Bounds along a uniform stretch of BeHeH⁵⁺ (isosceles triangle with apex angle 120°)

Two electrons move in the continuum around fixed nuclei: Be and H are each a distance R from He, at an angle of 120°. In atomic units Ĥ = h₁ + h₂ + 1/r₁₂ + 12.3094…/R, with h = −∇²/2 − 4/r_Be − 2/r_He − 1/r_H, and the last term of Ĥ is the Coulomb energy among the centres. The point group is Cs, with Be at (0.52, 0, 0)R, He at (−0.46, −0.24, 0)R and H at (−1.15, 0.48, 0)R. Enclose the lowest singlet and triplet at R = 0.6, 1 and 2, and the two-electron levels between those sizes.

Bounds are rounded outwards (lower ones down, upper ones up), with a²L rounded down and the tangents' coefficients up. Gaps come from the printed numbers.

Certified lower bounds on the lowest few levels of h are:

R | 1a′ | 2a′ | 3a′ | 1a″
0.6 | −12.552 | −7.049 | −5.066 | −4.905
1 | −10.650 | −6.347 | −4.318 | −4.203
2 | −9.297 | −4.593 | −3.276 | −3.257

The electrons' repulsion is positive, so filling those levels gives a lower bound, called bare. Bazley's bound restores part of the repulsion, by the Cauchy–Schwarz inequality 1/r₁₂ ≥ (Q r₁₂ Q)⁻¹ on a set Q of orbital pairs. Correlated Gaussians give the upper bound. If that lies below Bazley's bound ρ on the next level of the same symmetry (or a later one, if several are treated together), their residual, weighted by the inverse kinetic energy, gives a third lower bound (Temple and Lehmann). The lowest singlet has no node and so is totally symmetric, while for other spins the lower bounds are taken over every symmetry and Gaussians are tried in the likeliest. The leading configurations' weights are uncertified. These first tables omit the Coulomb energy among the centres, and give in brackets the gap to the upper bound as a share of the trial function's mean electron repulsion W.

R | lowest singlet found | W | bare | Bazley | ρ | best enclosure
0.6 | ¹A′ (1a′)² 98% | 2.183 | −25.104 | −22.935 (7.1%) | −17.983 | [−22.7790241, −22.7789838] (0.0018%)
1 | ¹A′ (1a′)² 97% | 2.105 | −21.300 | −19.219 (10%) | −15.861 | [−19.0091644, −19.0091382] (0.0012%)
2 | ¹A′ (1a′)² 98% | 2.185 | −18.594 | −16.472 (10%) | −13.317 | [−16.2430545, −16.2430277] (0.0012%)

R | lowest triplet found | W | bare | Bazley | ρ | best enclosure
0.6 | ³A′ 1a′ 2a′ 99% | 1.175 | −19.601 | −18.409 (1.6%) | −16.542 | [−18.390211, −18.389894] (0.027%)
1 | ³A′ 1a′ 2a′ 99% | 0.926 | −16.997 | −16.062 (2.8%) | −14.084 | [−16.035877, −16.035682] (0.021%)
2 | ³A′ 1a′ 2a′ 98% | 0.541 | −13.890 | −13.333 (1.7%) | −11.809 | [−13.324022, −13.323920] (0.019%)

R | triplet − singlet with Bazley's bounds | with the best
0.6 | [4.3699838, 4.545106] | [4.3887728, 4.3891301]
1 | [2.9471382, 3.183318] | [2.9732612, 2.9734824]
2 | [2.9100277, 3.148080] | [2.9190057, 2.9191345]

Scaling lengths by R turns R²Ĥ into a kinetic energy plus R times a fixed potential, so for the total energy R²E is concave. At each size a, adding the centres' unrounded energy gives totals L ≤ E ≤ U. Chords of a²L bound R²E from below, and the trial function, of kinetic energy T, gives the tangent a²T + a(U − T)R from above. U is raised by 0.0001, which covers the rounding of T for R ≥ a/2.

a | singlet [L, U] | T | a²L | tangent | halfway to the next size
0.6 | [−2.2634, −2.2632] | 13.9518 | −0.8149 | 5.0227 − 9.7290R | E(0.8) ∈ [−5.9, −4.3]
1 | [−6.6998, −6.6996] | 13.2073 | −6.6998 | 13.2073 − 19.9069R | E(1.5) ∈ [−10.5, −7.4]
2 | [−10.0884, −10.0882] | 13.6201 | −40.3536 | 54.4804 − 47.4166R | —

a | triplet [L, U] | T | a²L | tangent | halfway to the next size
0.6 | [2.1254, 2.1259] | 13.6409 | 0.7651 | 4.9108 − 6.9090R | E(0.8) ∈ [−2.4, −1.0]
1 | [−3.7265, −3.7261] | 11.6238 | −3.7265 | 11.6238 − 15.3499R | E(1.5) ∈ [−7.3, −5.0]
2 | [−7.1694, −7.1691] | 10.0754 | −28.6776 | 40.3016 − 34.4890R | —